Order of two Bloch levels at k = (1/2, 1/2, 0) in a body-centred tetragonal lattice with space group I4̄2m

A particle in the infinite continuum has H = −∇² + V, with

V = −0.8 C₁ + 0.6 C₂ + 0.4 C₃
C₁ = cos x cos y
C₂ = cos x cos z + cos y cos z
C₃ = sin 2x sin y sin z + sin x sin 2y sin z

The coordinates are the phases bᵢ·r of the conventional cell's reciprocal basis, so ∇² = ∂x² + ∂y² + 1.5∂z², with energies in units of ħ²b₁²/2m. Reciprocal vectors G = (h, j, l) have integer entries with h + j + l even, and |G|² = h² + j² + 1.5l².

At Bloch vector k = (1/2, 1/2, 0), sector A is even under (x, y, z) → (−y, −x, z) and (−x, −y, z). Sector B is even under (y, x, z), and odd under (−y, −x, z). Bound their lowest levels, E_A and E_B, and Δ = E_B − E_A.

Bounds are rounded outwards (lower ones down, upper ones up). Percentages and bounds on Δ come from the printed numbers.

Term by term V ≥ −(0.8×1 + 0.6×2 + 0.4×2) = −2.8, and subdividing the cell proves V ≥ v = −2.01.

Sector A has symmetrized waves of kinetic energy 0.5, 2, 2, …, of which 16 are needed.

function | kinetic energy t | mean square
f₁ = cos(x/2 + y/2) | 0.5 | 1/2
f₂ = cos(x/2 − y/2) cos z | 2 | 1/4
f₃ = cos(3x/2 − y/2) + cos(x/2 − 3y/2) | 2.5 | 1
f₄ = cos(3x/2 + y/2) cos z + cos(x/2 + 3y/2) cos z | 4 | 1/2
f₅ = cos(3x/2 + y/2) sin z + cos(x/2 + 3y/2) sin z | 4 | 1/2
f₆ = cos(3x/2 + 3y/2) | 4.5 | 1/2
f₇ = cos(3x/2 − 3y/2) cos z | 6 | 1/4
f₈ = cos(3x/2 − 3y/2) sin z | 6 | 1/4
f₉ = cos(x/2 + y/2) cos 2z | 6.5 | 1/4
f₁₀ = cos(5x/2 − y/2) sin z + cos(x/2 − 5y/2) sin z | 8 | 1/2
f₁₁ = cos(3x/2 − y/2) cos 2z + cos(x/2 − 3y/2) cos 2z | 8.5 | 1/2
f₁₂ = cos(3x/2 − y/2) sin 2z + cos(x/2 − 3y/2) sin 2z | 8.5 | 1/2
f₁₃ = cos(5x/2 + 3y/2) sin z + cos(3x/2 + 5y/2) sin z | 10 | 1/2
f₁₄ = cos(3x/2 + 3y/2) sin 2z | 10.5 | 1/4
f₁₅ = cos(5x/2 + y/2) sin 2z + cos(x/2 + 5y/2) sin 2z | 12.5 | 1/2
f₁₆ = cos(5x/2 − 3y/2) sin 2z + cos(3x/2 − 5y/2) sin 2z | 14.5 | 1/2

C₁f₁ = (1/4) f₁ + (1/4) f₃ + (1/4) f₆
C₂f₁ = f₂ + (1/2) f₄
C₃f₁ = −(1/4) f₅ + (1/2) f₈ + (1/4) f₁₀ − (1/4) f₁₃
Vf₁ = −0.2 f₁ + 0.6 f₂ − 0.2 f₃ + 0.3 f₄ − 0.1 f₅ − 0.2 f₆ + 0.2 f₈ + 0.1 f₁₀ − 0.1 f₁₃
C₁f₂ = (1/4) f₂ + (1/4) f₄ + (1/4) f₇
C₂f₂ = (1/2) f₁ + (1/4) f₃ + (1/2) f₉ + (1/4) f₁₁
C₃f₂ = (1/8) f₁₂ − (1/4) f₁₄ − (1/8) f₁₅ + (1/8) f₁₆
Vf₂ = 0.3 f₁ − 0.2 f₂ + 0.15 f₃ − 0.2 f₄ − 0.2 f₇ + 0.3 f₉ + 0.15 f₁₁ + 0.05 f₁₂ − 0.1 f₁₄ − 0.05 f₁₅ + 0.05 f₁₆

So f₁ has energy θ = 0.5 − 0.2 = 0.3, and squared couplings (after normalization) w₂ = 0.6²/2 = 0.18, w₃ = 0.2²×2 = 0.08, w₄ = 0.3² = 0.09, w₅ = 0.1² = 0.01, w₆ = 0.2² = 0.04, w₈ = 0.2²/2 = 0.02, w₁₀ = 0.1² = 0.01 and w₁₃ = 0.1² = 0.01. Orthogonal to f₁ and f₂, H ≥ t + v ≥ 2 − 2.01 = −0.01. So E = −0.118 is a lower bound if the Schur complement of H − E on f₁ and f₂ is nonnegative. Each other function lowers that by at most the product of its couplings over t + v − E, which leaves 1/2 × [[a, b], [b, c]], with
a = 0.418 − 0.08/0.608 − 0.1/2.108 − 0.04/2.608 − 0.02/4.108 − 0.01/6.108 − 0.01/8.108 ≥ 0.2159
c = 0.959 − 0.045/0.608 − 0.04/2.108 − 0.02/4.108 − 0.045/4.608 − 0.025/6.608 − 0.005/8.608 − 0.0025/10.608 − 0.0025/12.608 ≥ 0.8465
|b| = |0.3 + 0.06/0.608 + 0.06/2.108| ≤ 0.4272
As a > 0 and ac ≥ b², E_A ≥ −0.118. From above, f₁ + u f₂ has energy (0.3 + 0.6 u + 0.9 u²)/(1 + 0.5 u²), and u = −0.37 gives E_A ≤ 0.189.

Sector B starts at t = 0.5, 2.5, 4, …, of which twelve are needed.

function | t | mean square
g₁ = sin(x/2 + y/2) | 0.5 | 1/2
g₂ = sin(3x/2 − y/2) − sin(x/2 − 3y/2) | 2.5 | 1
g₃ = sin(3x/2 + y/2) sin z + sin(x/2 + 3y/2) sin z | 4 | 1/2
g₄ = sin(3x/2 + y/2) cos z + sin(x/2 + 3y/2) cos z | 4 | 1/2
g₅ = sin(3x/2 + 3y/2) | 4.5 | 1/2
g₆ = sin(5x/2 + y/2) + sin(x/2 + 5y/2) | 6.5 | 1
g₇ = sin(5x/2 − y/2) sin z − sin(x/2 − 5y/2) sin z | 8 | 1/2
g₈ = sin(5x/2 − y/2) cos z − sin(x/2 − 5y/2) cos z | 8 | 1/2
g₉ = sin(5x/2 − 3y/2) − sin(3x/2 − 5y/2) | 8.5 | 1
g₁₀ = sin(5x/2 + 3y/2) sin z + sin(3x/2 + 5y/2) sin z | 10 | 1/2
g₁₁ = sin(7x/2 + y/2) sin z + sin(x/2 + 7y/2) sin z | 14 | 1/2
g₁₂ = sin(7x/2 − 3y/2) sin z − sin(3x/2 − 7y/2) sin z | 16 | 1/2

C₁g₁ = −(1/4) g₁ + (1/4) g₂ + (1/4) g₅
C₂g₁ = (1/2) g₄
C₃g₁ = (1/4) g₃ + (1/4) g₇ − (1/4) g₁₀
Vg₁ = 0.2 g₁ − 0.2 g₂ + 0.1 g₃ + 0.3 g₄ − 0.2 g₅ + 0.1 g₇ − 0.1 g₁₀
C₁g₂ = (1/2) g₁ − (1/4) g₂ + (1/4) g₆ + (1/4) g₉
C₂g₂ = (1/2) g₄ + (1/2) g₈
C₃g₂ = (1/2) g₃ + (1/4) g₇ − (1/4) g₁₀ − (1/4) g₁₁ + (1/4) g₁₂
Vg₂ = −0.4 g₁ + 0.2 g₂ + 0.2 g₃ + 0.3 g₄ − 0.2 g₆ + 0.1 g₇ + 0.3 g₈ − 0.2 g₉ − 0.1 g₁₀ − 0.1 g₁₁ + 0.1 g₁₂

Here θ = 0.5 + 0.2 = 0.7, and w₂ = 0.2²×2 = 0.08, w₃ = 0.1² = 0.01, w₄ = 0.3² = 0.09, w₅ = 0.2² = 0.04, w₇ = 0.1² = 0.01 and w₁₀ = 0.1² = 0.01. Keeping g₁ and g₂, with E = 0.551 below 4 − 2.01:
a = 0.149 − 0.1/1.439 − 0.04/1.939 − 0.01/5.439 − 0.01/7.439 ≥ 0.0556
c = 4.298 − 0.13/1.439 − 0.08/3.939 − 0.1/5.439 − 0.08/5.939 − 0.01/7.439 − 0.01/11.439 − 0.01/13.439 ≥ 4.1525
|b| = |−0.4 − 0.11/1.439 − 0.01/5.439 − 0.01/7.439| ≤ 0.4797
As a > 0 and ac ≥ b², E_B ≥ 0.551. From above, g₁ + u g₂ has energy (0.7 − 0.8 u + 5.4 u²)/(1 + 2 u²), and u = 0.098 gives E_B ≤ 0.661.

So far 0.362 ≤ Δ ≤ 0.779, which already puts A lower. Now let P project on a sector's n functions of least kinetic energy, listed above or not. Ritz's upper bound ignores the rest. Schur's lower bound keeps the couplings to them, but lowers V to −2.01 among them. Aronszajn's lowers W = V + 2.01 ≥ 0 to WP(PWP)⁻¹PW, and also bounds the second level, which Temple's inequality needs.

sector | n | Ritz (upper) | Schur | Aronszajn | Temple | (upper − best lower)/splitting | time
A | 1 | 0.30 | −0.37 | −0.28 | no bound | 107% | 3 ms
A | 3 | 0.19 | −0.12 | −0.07 | −0.48 | 48% | 4 ms
A | 7 | 0.076 | 0.059 | 0.060 | 0.025 | 3.0% | 4 ms
A | 17 | 0.0653 | 0.0631 | 0.0631 | 0.0539 | 0.41% | 5 ms
A | 38 | 0.063498 | 0.063474 | 0.063474 | 0.063253 | 0.0044% | 8 ms
A | 88 | 0.06347642 | 0.06347637 | 0.06347637 | 0.06347567 | 9.2×10⁻⁶% | 19 ms
B | 1 | 0.70 | 0.26 | 0.29 | −1.16 | 76% | 4 ms
B | 4 | 0.623 | 0.589 | 0.590 | 0.578 | 6.1% | 3 ms
B | 10 | 0.6059 | 0.6037 | 0.6037 | 0.5983 | 0.41% | 4 ms
B | 23 | 0.604204 | 0.604158 | 0.604158 | 0.603878 | 0.0085% | 4 ms
B | 54 | 0.60416307 | 0.60416280 | 0.60416280 | 0.60415992 | 5.0×10⁻⁵% | 7 ms

Hence 0.54068638 ≤ Δ ≤ 0.54068670, and A is lower. Among all the levels at this k (uncertified), E_A is band 1 and E_B is band 2.

First-order perturbation theory gives Δ = 0.4. Second order gives 0.3 − 0.18/1.5 − 0.08/2 − 0.1/3.5 − 0.04/4 − 0.02/5.5 − 0.01/7.5 − 0.01/9.5 ≈ 0.09541 for A, which is provably too high, by about 5.9% of |Δ|. For B it gives 0.7 − 0.08/2 − 0.1/3.5 − 0.04/4 − 0.01/7.5 − 0.01/9.5 ≈ 0.61904, which is provably too high, by about 2.8% of |Δ|.

Against E_B ≈ 0.604163, at n = 10 the Ritz value, 0.605825, is 0.001662 too high and the Schur bound, 0.603748, is 0.000415 too low. The omitted part of the state has mean kinetic energy 9.9 and mean potential −0.2 (uncertified), where the bound assumes −2.01. Giving every omitted function the least of their kinetic energies, 8.5, makes the Schur bound 0.603222, which multiplies its error by 2.3. Using the floor −2.8 instead makes the Schur bound 0.603492, which multiplies its error by 1.6.